Choosing operators to bound an observable: two Ti–H σ bonds of TiH₄ with its Ti–H5 bond stretched to 3.30 Å

TiH₄, tetrahedral at the metal, with its Ti–H5 bond stretched from 1.73 to 3.30 Å. Bond lengths in Å: Ti–H4 1.73. We keep 4 electrons in 4 localized RHF/def2-SVP orbitals, and freeze the other 22. Filled in the mean field: 1 = σ(Ti–H4), 2 = σ(Ti–H5). Empty: 3 = σ*(Ti–H4), 4 = σ*(Ti–H5).

Let a_p and b_p remove an up and a down electron from orbital p, and E_pq = a_p†a_q + b_p†b_q. Then H = Σ h_pq E_pq + ½ Σ (pq|rs) (E_pq E_rs − δ_qr E_ps) is defined by these rounded integrals, with h_pq = h_qp and (pq|rs) = (qp|rs) = (rs|pq). Any others are set to zero. That can drop small repulsion integrals. With that and the rounding, this H is only a model of the active space. Energies are in millihartree.
h11 = −1387, h22 = −1015, h33 = −992, h44 = −1115, h12 = 4, h13 = 30, h14 = 6, h23 = 13, h24 = −65, h34 = −1
(11|11) = 529, (11|22) = 173, (11|33) = 404, (11|44) = 332, (22|22) = 389, (22|33) = 216, (22|44) = 272, (33|33) = 418, (33|44) = 397, (44|44) = 508
(13|13) = 113, (14|14) = 13, (23|23) = 15, (24|24) = 82, (34|34) = 20
(11|12) = −6, (11|13) = −81, (11|14) = 9, (11|23) = 9, (11|24) = 65, (11|34) = −40, (22|12) = −2, (22|13) = 26, (22|14) = −8, (22|23) = −33, (22|24) = −63, (22|34) = 25, (33|12) = −7, (33|13) = 13, (33|14) = −12, (33|23) = 10, (33|24) = 76, (33|34) = −32, (44|12) = −9, (44|13) = 87, (44|14) = −32, (44|24) = 93, (44|34) = −20
(12|14) = 2, (12|24) = −2, (12|34) = 3, (13|14) = −26, (13|24) = 27, (13|34) = 4, (14|23) = 2, (14|24) = −10, (14|34) = 7, (23|24) = 25, (23|34) = −3, (24|34) = −21

E₀ is the lowest energy of this finite-basis H for 4 electrons with total spin 0. ⟨H⟩ is linear in the moments γ_pq = ⟨E_pq⟩ and Γ(pq|rs) = ⟨E_pq E_rs⟩ − δ_qr γ_ps, the spin-free one- and two-electron reduced density matrices (RDMs). As H is real, we can take the state to be real, with γ_pq = γ_qp and Γ(pq|rs) = Γ(rs|pq) = Γ(qp|sr). Minimizing ⟨H⟩ over all values of the moments that meet a chosen set of necessary conditions is a semidefinite program, and gives a lower bound (the variational 2-RDM method, or bootstrap).

Our operators are the excitations E_pq, the triplet excitations M_pq = √6 b_p†a_q, the singlet pairs S_pq = b_q a_p + b_p a_q, the triplet pairs T_pq = √6 a_q a_p, the hole pairs S† and T†, and c_p = √2 a_p and c†. The square roots only clear fractions. Averaging a state over all directions of its spin leaves γ and Γ unchanged, so we always do so, for trial states too. Then γ and Γ determine the averages of our operators' products. Normal ordering gives
⟨S_pq†S_rs⟩ = Γ(pr|qs) + Γ(ps|qr)
⟨T_pq†T_rs⟩ = Γ(pr|qs) − Γ(ps|qr)
For holes, add 2δ_pq w_rs + 2δ_rs w_pq − δ_ps w_rq − δ_rq w_ps to each Γ(pq|rs), where w = δ − γ.

The N-representability conditions that we impose are:
- Sum rules, two for the number of electrons and one for the total spin: Σ γ_pp = 4, Σ_r Γ(pq|rr) = 3γ_pq and Σ_r Γ(pr|rq) = 0.
- Box bounds: 0 ≤ γ_pp ≤ 2, 0 ≤ Γ(pp|qq) ≤ 4, and any other γ is within ±1 and Γ within ±2.
- ⟨A†A⟩ ≥ 0 for each single operator A above.
- The square O†O has ⟨O†O⟩ ≥ 0 for every real combination O of the operators in a chosen basis, so that their moment matrix ⟨A†B⟩ is positive semidefinite. It has a block for each type of operator, and the constant 1 counts as type E. Complete blocks give the P (S, T), Q (S†, T†) and G (E, M) conditions.

This H is small enough to diagonalize, so we do that first. To make a trial state, we take the main kets of the exact lowest state, and optimize and round their amplitudes. This trial state, which we don't normalize, gives an upper bound. In its kets, pq creates the singlet pair a_p†b_q† + a_q†b_p†, and pp creates a_p†b_p†.
ψ = 200|11 22⟩ − 61|11 44⟩ + 49|11 24⟩ − 25|22 33⟩ − 18|11 34⟩ − 10|13 24⟩ + 8|11 23⟩ − 7|11 33⟩ − 7|12 44⟩ + 7|22 34⟩ + 7|33 44⟩ + 6|13 44⟩ − 6|14 22⟩ − 3|14 23⟩ − 3|22 44⟩ − 3|24 33⟩
Its energy is U ≈ −3245.879, and its correlation energy, counted from its first ket, is 52. The orbitals hold 1.96, 1.72, 0.05 and 0.27 electrons. By the gap we mean U minus the lower bound, and by a gain or loss a rise or fall of the lower bound. We also solve with complete blocks beforehand, and use that bound and E₀ to judge our progress and decide when to stop.

We want to bound X = 0.5Γ(44|44) in the lowest state with this number and spin. It is the probability that orbital 4 holds two electrons, and is 0.078 in ψ. That lowest state has ⟨H⟩ ≤ U, so we add that to the conditions, and find the least and the greatest X that they allow. We start from 33 operators, and drop 2 that add little to the energy's bound. That gives this basis:
Block E: all but E11
Block M: all but M11

We first find the interval that complete blocks allow, so that we can stop if ours gets nearly as narrow. At each step we look for single operators or groups of up to three that would rule out the solution at either end, and shortlist them by cheap estimates that use ψ. We try each candidate by solving for both ends again, and keep the one that narrows the interval most per operator. Those that we show or work through are picked afterwards: the winner, the best for each end and for the energy, and a sample that favours the better ones. We give each with the lowest eigenvalue that its block would have at each end's solution, and with what it would gain for the energy's own lower bound. The ends are rounded outwards, and their rises and falls follow from the rounded ends. Choices are made before rounding, and ties or very near ties are broken arbitrarily. Gains, losses and computed bounds follow from the rounded gaps, so a very small gain or loss shows as zero. Moments, matrix entries, weights and other diagnostics are each rounded from unrounded values, so they can disagree in the last digits, or show as zero when small. Numbers are computed in floating point unless they are called proved. Proved bounds are also rounded outwards, and the proof rounds U up. By the minimizer we mean the optimal moments, taken near their analytic centre if they aren't unique.

Step 1. Now 0.000 ≤ X ≤ 0.239, and the gap is 11.88. We try 15 candidates, and show 7.
The solution with the least X has Γ(44|44) = 0 (0.16 in ψ), Γ(34|34) = −0.05 (0.02 in ψ; coefficient 20 in ⟨H⟩, counting every term with this moment), Γ(23|23) = −0.25 (−0.06 in ψ; coefficient 15 in ⟨H⟩), Γ(22|22) = 1.40, Γ(24|24) = −0.33 and Γ(33|33) = 0.02. For O = S44 + 0.8 S33 + 0.3 S22,
⟨O†O⟩ = 2Γ(44|44) + 1.28Γ(33|33) + 0.18Γ(22|22) + 3.2Γ(34|34) + 1.2Γ(24|24) + 0.96Γ(23|23) = 0.00 + 0.03 + 0.25 − 0.16 − 0.40 − 0.24 = −0.52, against 0.062 in ψ.
add | eigenvalue at the least X | at the greatest | rise of the least X | fall of the greatest | gain for the energy
S22, S33, S44 | −0.31 | −0.19 | 0.010 | 0.003 | 0.86
S24, S44 | −0.13 | 0.14 | 0.002 | 0.000 | 0.00
S34, S44 | −0.065 | 0.044 | 0.000 | 0.000 | 0.00
S11†, S13†, S33† | −0.17 | −0.14 | 0.015 | 0.064 | 6.31
S11†, S14† | −0.0091 | −0.026 | 0.000 | 0.002 | 0.10
S11†, S33†, S44† | −0.19 | −0.33 | 0.005 | 0.031 | 4.16
S22†, S44† | −0.040 | −0.17 | 0.000 | 0.007 | 0.54
We keep S11†, S13† and S33†.

Step 2. Now 0.015 ≤ X ≤ 0.175, and the gap is 5.57. We try 15 candidates, and show 10.
The solution with the greatest X has Γ(11|11) = 1.77 (1.95 in ψ) and γ44 = 0.54 (0.27 in ψ). For A = S11†, B = S14† and C = S33†,
⟨A†A⟩ = 4 − 4γ11 + 2Γ(11|11) = 0.10
⟨A†B⟩ = −2γ14 + 2Γ(11|14) = −0.083, ⟨B†B⟩ = 2 − γ11 − γ44 + Γ(11|44) + Γ(14|41) = 0.04
⟨A†C⟩ = 2Γ(13|13) = −0.51, ⟨B†C⟩ = 2Γ(13|43) = 0.00, ⟨C†C⟩ = 4 − 4γ33 + 2Γ(33|33) = 3.80
So O = A + 0.9B + 0.1C has ⟨O†O⟩ = −0.081, against 0.035 in ψ.
add | at the least | at the greatest | rise | fall | energy
S22, S44 | −0.069 | 0.18 | 0.008 | 0.000 | 0.00
S24, S44 | −0.041 | 0.10 | 0.004 | 0.000 | 0.00
S12† | −0.0088 | −0.014 | 0.001 | 0.003 | 0.36
S14† | −0.014 | −0.056 | 0.002 | 0.007 | 0.34
S23† | −0.016 | −0.0022 | 0.001 | 0.000 | 0.13
S34† | −0.023 | −0.000044 | 0.004 | 0.000 | 0.13
S44† | −0.012 | −0.077 | 0.001 | 0.004 | 0.28
T13, T14, T34 | −0.010 | −0.027 | 0.000 | 0.002 | 0.09
T13, T34 | −0.0093 | −0.020 | 0.000 | 0.001 | 0.00
T12†, T23†, T24† | −0.010 | −0.027 | 0.000 | 0.002 | 0.09
We keep S14†, which puts a singlet pair into σ(Ti–H4) and σ*(Ti–H5).

Step 3. Now 0.017 ≤ X ≤ 0.168, and the gap is 5.23. We try 14 candidates, and show 8.
The solution with the least X has Γ(11|11) = 1.88 (1.95 in ψ). For A = S11†, B = S34† and C = S33†,
⟨A†A⟩ = 4 − 4γ11 + 2Γ(11|11) = 0.080
⟨A†B⟩ = 2Γ(13|14) = 0.262, ⟨B†B⟩ = 2 − γ33 − γ44 + Γ(33|44) + Γ(34|43) = 1.88
⟨A†C⟩ = 2Γ(13|13) = −0.51, ⟨B†C⟩ = −2γ34 + 2Γ(33|34) = −0.16, ⟨C†C⟩ = 4 − 4γ33 + 2Γ(33|33) = 3.63
So O = A − 0.13B + 0.1C has ⟨O†O⟩ = −0.018, against 0.011 in ψ.
add | at the least | at the greatest | rise | fall | energy
S22, S44 | −0.065 | 0.14 | 0.008 | 0.000 | 0.00
S12† | −0.0068 | −0.0068 | 0.001 | 0.002 | 0.28
S22† | −0.013 | −0.00010 | 0.000 | 0.000 | 0.03
S22†, S44† | −0.013 | −0.23 | 0.001 | 0.007 | 0.32
S34† | −0.025 | −0.0016 | 0.005 | 0.001 | 0.23
S44† | −0.0093 | −0.078 | 0.001 | 0.005 | 0.25
T13, T14 | 0.034 | −0.023 | 0.000 | 0.002 | 0.02
T23†, T24†, T34† | 0.033 | −0.027 | 0.000 | 0.004 | 0.04
We keep S34†, which puts a singlet pair into σ*(Ti–H4) and σ*(Ti–H5).

Step 4. Now 0.0229 ≤ X ≤ 0.1668, and the gap is 5.00. We try 13 candidates, and show 6.
The solution with the greatest X has Γ(11|11) = 1.805 (1.95 in ψ), Γ(14|14) = −0.282 (−0.03 in ψ; coefficient 13 in ⟨H⟩), γ11 = 1.876, γ33 = 0.06, γ44 = 0.51, Γ(13|13) = −0.26, Γ(33|33) = 0.03, Γ(34|34) = −0.04 and Γ(44|44) = 0.33. For O = S11† + 0.2 S44† + 0.1 S33†,
⟨O†O⟩ = [4 − 4γ11 + 2Γ(11|11)] + 0.04[4 − 4γ44 + 2Γ(44|44)] + 0.01[4 − 4γ33 + 2Γ(33|33)] + 0.8Γ(14|14) + 0.4Γ(13|13) + 0.08Γ(34|34) = 0.106 + 0.105 + 0.038 − 0.226 − 0.104 − 0.003 = −0.084, against 0.12 in ψ.
add | at the least | at the greatest | rise | fall | energy
S11, S33 | −0.043 | −0.011 | 0.0030 | 0.0003 | 0.16
S22, S33, S44 | −0.12 | −0.082 | 0.0084 | 0.0015 | 0.33
S22† | −0.018 | −0.000005 | 0.0002 | 0.0000 | 0.03
S22†, S44† | −0.058 | −0.28 | 0.0079 | 0.0215 | 1.62
S23† | −0.00078 | −0.00038 | 0.0001 | 0.0001 | 0.03
S44† | −0.035 | −0.10 | 0.0063 | 0.0127 | 1.07
We keep S44†, which puts a singlet pair into σ*(Ti–H5).

Step 5. Now 0.0292 ≤ X ≤ 0.1541, and the gap is 3.93. We try 11 candidates, and show 7.
The solution with the greatest X has Γ(11|33) = 0.025 (0.042 in ψ) and Γ(11|34) = 0.153 (0.124 in ψ; coefficient −80 in ⟨H⟩). For A = T13, B = T14 and C = T34,
⟨A†A⟩ = Γ(11|33) − Γ(13|31) = 0.024
⟨A†B⟩ = Γ(11|34) − Γ(13|41) = 0.232, ⟨B†B⟩ = Γ(11|44) − Γ(14|41) = 1.21
⟨A†C⟩ = Γ(13|34) − Γ(14|33) = −0.046, ⟨B†C⟩ = Γ(13|44) − Γ(14|43) = −0.14, ⟨C†C⟩ = Γ(33|44) − Γ(34|43) = 0.07
So O = A − 0.2B + 0.2C has ⟨O†O⟩ = −0.025, against 0.0076 in ψ.
add | at the least | at the greatest | rise | fall | energy
S22, S33, S44 | −0.12 | −0.082 | 0.0068 | 0.0015 | 0.33
S12† | −0.0028 | −0.0015 | 0.0003 | 0.0003 | 0.10
S22† | −0.037 | −0.14 | 0.0016 | 0.0088 | 0.55
S23† | −0.0011 | −0.00025 | 0.0002 | 0.0001 | 0.01
T13, T14 | 0.0083 | −0.020 | 0.0000 | 0.0021 | 0.07
T13, T14, T34 | 0.0008 | −0.024 | 0.0000 | 0.0032 | 0.20
T12†, T23†, T24† | 0.0008 | −0.024 | 0.0000 | 0.0032 | 0.20
We keep S22†, which puts a singlet pair into σ(Ti–H5).

Step 6. Now 0.0308 ≤ X ≤ 0.1453, and the gap is 3.38. We try 11 candidates, and show 6.
The solution with the least X has Γ(33|33) = 0.016 (0.029 in ψ), Γ(13|13) = −0.252 (−0.226 in ψ; coefficient 113 in ⟨H⟩) and Γ(11|11) = 1.93. For O = S33 + 0.1 S11,
⟨O†O⟩ = 2Γ(33|33) + 0.02Γ(11|11) + 0.4Γ(13|13) = 0.032 + 0.039 − 0.101 = −0.030, against 0.0071 in ψ.
add | at the least | at the greatest | rise | fall | energy
S11, S33 | −0.034 | 0.0022 | 0.0027 | 0.0000 | 0.11
S11, S33, S44 | −0.057 | −0.0092 | 0.0037 | 0.0002 | 0.16
S22, S44 | −0.035 | 0.10 | 0.0032 | 0.0000 | 0.00
S24, S33, S44 | −0.071 | −0.059 | 0.0069 | 0.0014 | 0.38
S24† | −0.0058 | −0.047 | 0.0003 | 0.0053 | 0.10
T23†, T24†, T34† | 0.0073 | −0.015 | 0.0000 | 0.0017 | 0.03
We keep S24†, which puts a singlet pair into σ(Ti–H5) and σ*(Ti–H5).

Step 7. Now 0.0311 ≤ X ≤ 0.1400, and the gap is 3.28. We try 9 candidates, and show 8.
The solution with the greatest X has Γ(22|22) = 1.38 (1.61 in ψ) and Γ(22|24) = 0.45 (0.39 in ψ; coefficient −126 in ⟨H⟩). For A = S24†, B = S22† and C = S23†,
⟨A†A⟩ = 2 − γ22 − γ44 + Γ(22|44) + Γ(24|42) = 0.322
⟨A†B⟩ = −2γ24 + 2Γ(22|24) = 0.417, ⟨B†B⟩ = 4 − 4γ22 + 2Γ(22|22) = 0.583
⟨A†C⟩ = −γ34 + Γ(22|34) + Γ(23|42) = −0.051, ⟨B†C⟩ = −2γ23 + 2Γ(22|23) = 0.106, ⟨C†C⟩ = 2 − γ22 − γ33 + Γ(22|33) + Γ(23|32) = 0.42
So O = A − 0.8B + 0.3C has ⟨O†O⟩ = −0.016, against 0.0067 in ψ.
add | at the least | at the greatest | rise | fall | energy
S11, S33 | −0.032 | −0.00066 | 0.0030 | 0.0000 | 0.12
S22, S33, S44 | −0.11 | −0.072 | 0.0072 | 0.0011 | 0.30
S22, S44 | −0.037 | 0.041 | 0.0049 | 0.0000 | 0.00
S24, S33, S44 | −0.070 | −0.077 | 0.0076 | 0.0027 | 0.50
S12† | −0.0023 | −0.0082 | 0.0001 | 0.0008 | 0.08
S23† | −0.0078 | −0.017 | 0.0020 | 0.0088 | 0.59
T12, T13, T14 | 0.0068 | −0.0091 | 0.0000 | 0.0017 | 0.02
T23†, T24†, T34† | 0.0068 | −0.0091 | 0.0000 | 0.0017 | 0.02
We keep S23†, which puts a singlet pair into σ(Ti–H5) and σ*(Ti–H4).

Step 8. Now 0.0331 ≤ X ≤ 0.1312, and the gap is 2.693. We try 6 candidates, and show 5.
The solution with the greatest X has Γ(24|44) = −0.198 (−0.12 in ψ; coefficient 186 in ⟨H⟩), Γ(34|34) = −0.040 (0.02 in ψ; coefficient 20 in ⟨H⟩), Γ(23|43) = −0.040 (−0.014 in ψ; coefficient −6 in ⟨H⟩), Γ(22|44) = 0.16, Γ(24|42) = 0.14, Γ(33|33) = 0.03 and Γ(44|44) = 0.26. For O = S24 + S33 + 0.8 S44,
⟨O†O⟩ = [Γ(22|44) + Γ(24|42)] + 2Γ(33|33) + 1.28Γ(44|44) + 4Γ(23|43) + 3.2Γ(24|44) + 3.2Γ(34|34) = 0.30 + 0.06 + 0.33 − 0.16 − 0.63 − 0.13 = −0.23, against 0.075 in ψ.
add | at the least | at the greatest | rise | fall | energy
S11, S33 | −0.030 | 0.0006 | 0.0045 | 0.0000 | 0.097
S11, S33, S44 | −0.062 | −0.015 | 0.0054 | 0.0003 | 0.156
S22, S44 | −0.039 | 0.020 | 0.0061 | 0.0000 | 0.014
S24, S33, S44 | −0.071 | −0.084 | 0.0082 | 0.0031 | 0.523
S12† | −0.0035 | −0.0088 | 0.0001 | 0.0006 | 0.005
We keep S24, S33 and S44.

Step 9. Now 0.0413 ≤ X ≤ 0.1281, and the gap is 2.170. We try 12 candidates, and show 5.
The solution with the least X has Γ(13|13) = −0.249 (−0.226 in ψ; coefficient 113 in ⟨H⟩), Γ(33|33) = 0.0258 (0.0292 in ψ) and Γ(11|11) = 1.93. For O = S33 + 0.13 S11,
⟨O†O⟩ = 2Γ(33|33) + 0.0338Γ(11|11) + 0.52Γ(13|13) = 0.0516 + 0.0652 − 0.1295 = −0.0127, against 0.0069 in ψ.
add | at the least | at the greatest | rise | fall | energy
S11 | −0.027 | −0.021 | 0.0032 | 0.0017 | 0.194
S11, S22 | −0.072 | −0.036 | 0.0057 | 0.0020 | 0.271
S22 | −0.033 | −0.0035 | 0.0038 | 0.0002 | 0.054
S34 | −0.0039 | −0.0053 | 0.0004 | 0.0008 | 0.002
T13†, T23†, T24† | 0.0032 | −0.0083 | 0.0000 | 0.0003 | 0.001
We keep S11, which takes a singlet pair from σ(Ti–H4).

Step 10. Now 0.0445 ≤ X ≤ 0.1264, and the gap is 1.976. We try 15 candidates, and show 5.
The solution with the least X has Γ(44|44) = 0.09 (0.16 in ψ). For A = S24, B = S44 and C = S13,
⟨A†A⟩ = Γ(22|44) + Γ(24|42) = 0.153
⟨A†B⟩ = 2Γ(24|44) = −0.1644, ⟨B†B⟩ = 2Γ(44|44) = 0.178
⟨A†C⟩ = Γ(12|34) + Γ(14|32) = −0.015, ⟨B†C⟩ = 2Γ(14|34) = −0.003, ⟨C†C⟩ = Γ(11|33) + Γ(13|31) = 0.031
So O = A + 0.9B + 0.5C has ⟨O†O⟩ = −0.0087, against 0.023 in ψ.
add | at the least | at the greatest | rise | fall | energy
S13 | −0.0081 | −0.00082 | 0.0014 | 0.0001 | 0.044
S22 | −0.034 | −0.011 | 0.0025 | 0.0003 | 0.077
S34 | −0.0059 | −0.0024 | 0.0005 | 0.0003 | 0.000
S12† | −0.010 | −0.011 | 0.0007 | 0.0013 | 0.089
T13†, T14†, T34† | −0.0014 | 0.0080 | 0.0001 | 0.0000 | 0.000
We keep S22, which takes a singlet pair from σ(Ti–H5).

Step 11. Now 0.0470 ≤ X ≤ 0.1261, and the gap is 1.899. We try 11 candidates, and show 9.
The solution with the greatest X has Γ(11|22) = 3.10 (3.36 in ψ) and γ12 = 0.042 (0.024 in ψ; coefficient 8 in ⟨H⟩). For A = S11†, B = S12† and C = S33†,
⟨A†A⟩ = 4 − 4γ11 + 2Γ(11|11) = 0.072
⟨A†B⟩ = −2γ12 + 2Γ(11|12) = −0.0210, ⟨B†B⟩ = 2 − γ11 − γ22 + Γ(11|22) + Γ(12|21) = 0.025
⟨A†C⟩ = 2Γ(13|13) = −0.475, ⟨B†C⟩ = 2Γ(13|23) = −0.023, ⟨C†C⟩ = 4 − 4γ33 + 2Γ(33|33) = 3.83
So O = A + 0.8B + 0.13C has ⟨O†O⟩ = −0.0092, against 0.0045 in ψ.
add | at the least | at the greatest | rise | fall | energy
S12 | −0.0030 | −0.0024 | 0.0007 | 0.0002 | 0.017
S12, S14, S34 | −0.014 | −0.015 | 0.0026 | 0.0038 | 0.225
S13 | −0.0057 | −0.0012 | 0.0008 | 0.0001 | 0.039
S13, S14 | −0.014 | −0.012 | 0.0018 | 0.0014 | 0.147
S13, S34 | −0.0091 | −0.011 | 0.0017 | 0.0023 | 0.143
S14 | −0.0040 | −0.0043 | 0.0010 | 0.0004 | 0.031
S23 | −0.0012 | −0.0015 | 0.0001 | 0.0001 | 0.006
S34 | −0.0036 | −0.0065 | 0.0002 | 0.0008 | 0.021
S12† | −0.0085 | −0.010 | 0.0004 | 0.0013 | 0.073
We keep S12, S14 and S34.

We have added 17 operators. We stop here, because little is left to gain in this way. A greedy search for the energy's bound, in which we allow larger groups, would have added S11, S12, S13, S14, S24, S33, S34, S44, S11†, S12†, S13†, S22†, S23†, S24†, S33†, S34† and S44† instead.
basis | least X | greatest X | energy's gap
chosen for X | 0.049 | 0.123 | 1.674
chosen for the energy | 0.048 | 0.121 | 1.615
complete | 0.050 | 0.120 | 1.484

For a proof, we bound H + fX from below with our basis, where 1/|f| is about the multiplier of the energy condition at each end. The certificates, rounded to rational numbers and verified in exact arithmetic, prove that in every state with this number and spin:
⟨H⟩ + 110X ≥ −3240.43, so ⟨H⟩ ≤ −3245.87 gives X ≥ 0.049.
⟨H⟩ − 79X ≥ −3255.55, so ⟨H⟩ ≤ −3245.87 gives X ≤ 0.123.
So we have proved 0.049 ≤ X ≤ 0.123 in the lowest state of this H with this number and spin. The exact state from our earlier diagonalization has X ≈ 0.079.